Exactly solvable pieces for the mixed-spin (5/2, 3/2) Heisenberg model on a 2/9-depleted body-centred cubic lattice, J = (1, 1, 1)

Spins 5/2 (A and C sites) and 3/2 (B sites) sit on an infinite body-centred cubic lattice with 2/9 of its sites removed. Its 3D cell has seven sites (A, B1 to B4, C1, C2), and B4(0,1,0) is B4 shifted by (0,1,0) cells. Each cell's 20 bonds form three symmetry classes:
class 1, J₁ = 1: B1–B4(0,1,0), B1–B4(1,1,0), B2–B3(0,0,−1), B2–B3(1,0,−1) (making chains)
class 2, J₂ = 1: A–B1, A–B1(1,0,0), A–B2, A–B2(1,0,0), A–B3, A–B3(1,0,0), A–B4, A–B4(1,0,0) (making one-dimensional strands)
class 3, J₃ = 1: B1–C1, B1–C1(−1,0,0), B2–C1, B2–C1(−1,0,0), B3–C2, B3–C2(−1,0,0), B4–C2, B4–C2(−1,0,0) (making one-dimensional strands)
H = Σ J Sᵢ·Sⱼ counts each bond once, with ħ = 1. Bound the ground-state energy per site, e.

Decimal bounds are rounded outwards (lower ones down, upper ones up). Gaps and percentages come from the printed numbers.

Let cₖ be the mean of ⟨S·S⟩ over class k. The classes have 4/7, 8/7 and 8/7 bonds per site, so e = (4/7)c₁ + (8/7)c₂ + (8/7)c₃. An operator inequality on a small piece, averaged over its symmetry copies, constrains c₁, c₂ and c₃ in any state. Minimizing e under such constraints gives a lower bound. A piece's sites are numbered as listed, and a sum of spins shares its letter with its quantum number.

Single bonds allow −15/4 ≤ c₁ ≤ 9/4 for spins 3/2 and 3/2 and −21/4 ≤ c₂, c₃ ≤ 15/4 for spins 3/2 and 5/2, so e ≥ −99/7, with the optimum c = (−15/4, −21/4, −21/4).

Stars.
(a) On the four-arm star {B1, A, C1, A(−1,0,0), C1(−1,0,0)}, K = S₂+S₃+S₄+S₅ and T = S₁+K give S₁·K = (1/2)T(T+1) − (1/2)K(K+1) − 15/8, with minimum −33/2 at (K, T) = (10, 17/2) (next −15 at (9, 15/2), then −27/2 at (8, 13/2)). Its bonds 1–2, 1–4 (class 2) and 1–3, 1–5 (class 3) give 2c₂ + 2c₃ ≥ −33/2, which the last optimum's −21 violates.
(b) On the six-arm star {B1, B4(0,1,0), B4(1,1,0), A, C1, A(−1,0,0), C1(−1,0,0)}, K = S₂+…+S₇ and T = S₁+K give S₁·K = (1/2)T(T+1) − (1/2)K(K+1) − 15/8, with minimum −21 at (K, T) = (13, 23/2) (next −39/2 at (12, 21/2), then −18 at (11, 19/2)). Its bonds 1–2, 1–3 (class 1), 1–4, 1–6 (class 2) and 1–5, 1–7 (class 3) give 2c₁ + 2c₂ + 2c₃ ≥ −21, which the last optimum's −57/2 violates.
By (a) and (b), e = (2/7)(2c₂ + 2c₃) + (2/7)(2c₁ + 2c₂ + 2c₃) ≥ −33/7 − 6 = −75/7, now at c = (−9/4, −31/8, −35/8).

Complete multipartite pieces.
(c) On the complete bipartite graph of 2 + 3 sites {B1, B1(1,0,0), B4(1,1,0), A, C1}, K = S₁+S₂, L = S₃+S₄+S₅ and T = K+L give K·L = (1/2)T(T+1) − (1/2)L(L+1) − (1/2)K(K+1), with minimum −45/2 at (K, L, T) = (3, 13/2, 7/2) (next −39/2 at (3, 11/2, 5/2)). Its bonds 1–3, 2–3 (class 1), 1–4, 2–4 (class 2) and 1–5, 2–5 (class 3) give 2c₁ + 2c₂ + 2c₃ ≥ −45/2, which the last optimum's −21 satisfies.
They gain nothing, as c = (−9/4, −31/8, −35/8) still satisfies all 8 inequalities kept for these pieces. The others aren't listed here.

Trial states give upper bounds.
Put B1, B2, B3 and B4 down and A, C1 and C2 up, reversing with each step along the second or third axis. Then 4 of 4, 8 of 8 and 8 of 8 bonds are antiparallel, so c = (−9/4, −15/4, −15/4) and e ≤ −69/7 < −9.8571.
On each antiparallel bond, with i up and j down, now apply exp(−2iθ SˣᵢSʸⱼ), and write s = sin θ, u = cos θ. These gates commute, and a partner of spin S shortens a site's mean spin by u^(2S). Summing 2S over a site's partners gives m = 24 (A), 26 (B1, B2, B3, B4) and 12 (C1, C2). With g = uᵐ⁻¹, a gated bond's ⟨S·S⟩ is multiplied by gᵢgⱼ + s(gᵢ + gⱼ):
  c₁ = −(9/4)u⁵⁰ − (9/2)su²⁵
  c₂ = −(15/4)u⁴⁸ − (15/4)su²³ − (15/4)su²⁵
  c₃ = −(15/4)u³⁶ − (15/4)su¹¹ − (15/4)su²⁵
At s = 0.05, c ≈ (−2.331583, −3.895255, −3.951449) and e ≤ −10.2999.

Each row keeps the pieces above it, except in the last column. Gaps run from the exact fractions above to the −10.2999 of the gated state, relative to its magnitude.
pieces added | inequalities kept for these pieces (the strongest for each left side) | e ≥ | gap | e ≥ from these and single bonds
single bonds | 6 | −14.1429 | 37% | −14.1429
stars | 16 | −10.7143 | 4.0% | −10.7143
complete multipartite pieces | 8 | −10.7143 | 4.0% | −11.1429
The last column also rests on:
  4c₂ + 4c₃ ≥ −33, from equal weights on the complete bipartite graph of 2 + 4 sites {B1, B2, A, C1, A(−1,0,0), C1(−1,0,0)}
  for complete multipartite pieces, e = (2/7)(2c₁ + 2c₂ + 2c₃) + (1/7)(4c₂ + 4c₃) ≥ −45/7 − 33/7 = −78/7
Of the inequalities kept in all rows together, 20 aren't printed above, as no bound in the table needs them.

So −10.7143 ≤ e ≤ −10.2999. The gated state leaves slack 0.8066 in (a) and 0.6434 in (b). Multiplied by 2/7 and 2/7, that is 56% and 44% of the gap of 0.4144. With e ≤ −10.2999, single bonds and the lettered inequalities force −2.976 ≤ c₁ ≤ −1.524; c₂ ≤ −2.274; c₃ ≤ −2.274.

Varying J₃ alone also uses:
  4c₃ ≥ −35/2, from equal weights on the four-arm star {C1, B1, B2, B1(1,0,0), B2(1,0,0)}
  2c₁ + 2c₂ ≥ −27/2, from equal weights on the four-arm star {B1, B4(0,1,0), B4(1,1,0), A, A(−1,0,0)}
  8c₂ ≥ −65/2, from equal weights on the eight-arm star {A, B1, B2, B3, B4, B1(1,0,0), B2(1,0,0), B3(1,0,0), B4(1,0,0)}
The bound is then a broken line:
J₃ | optimal c | e ≥
0 to 1/2 | (−43/16, −65/16, −15/4) | −173/28 − (30/7)J₃
1/2 to 1 | (−9/4, −65/16, −67/16) | −83/14 − (67/14)J₃
1 to 2 | (−9/4, −31/8, −35/8) | −40/7 − 5J₃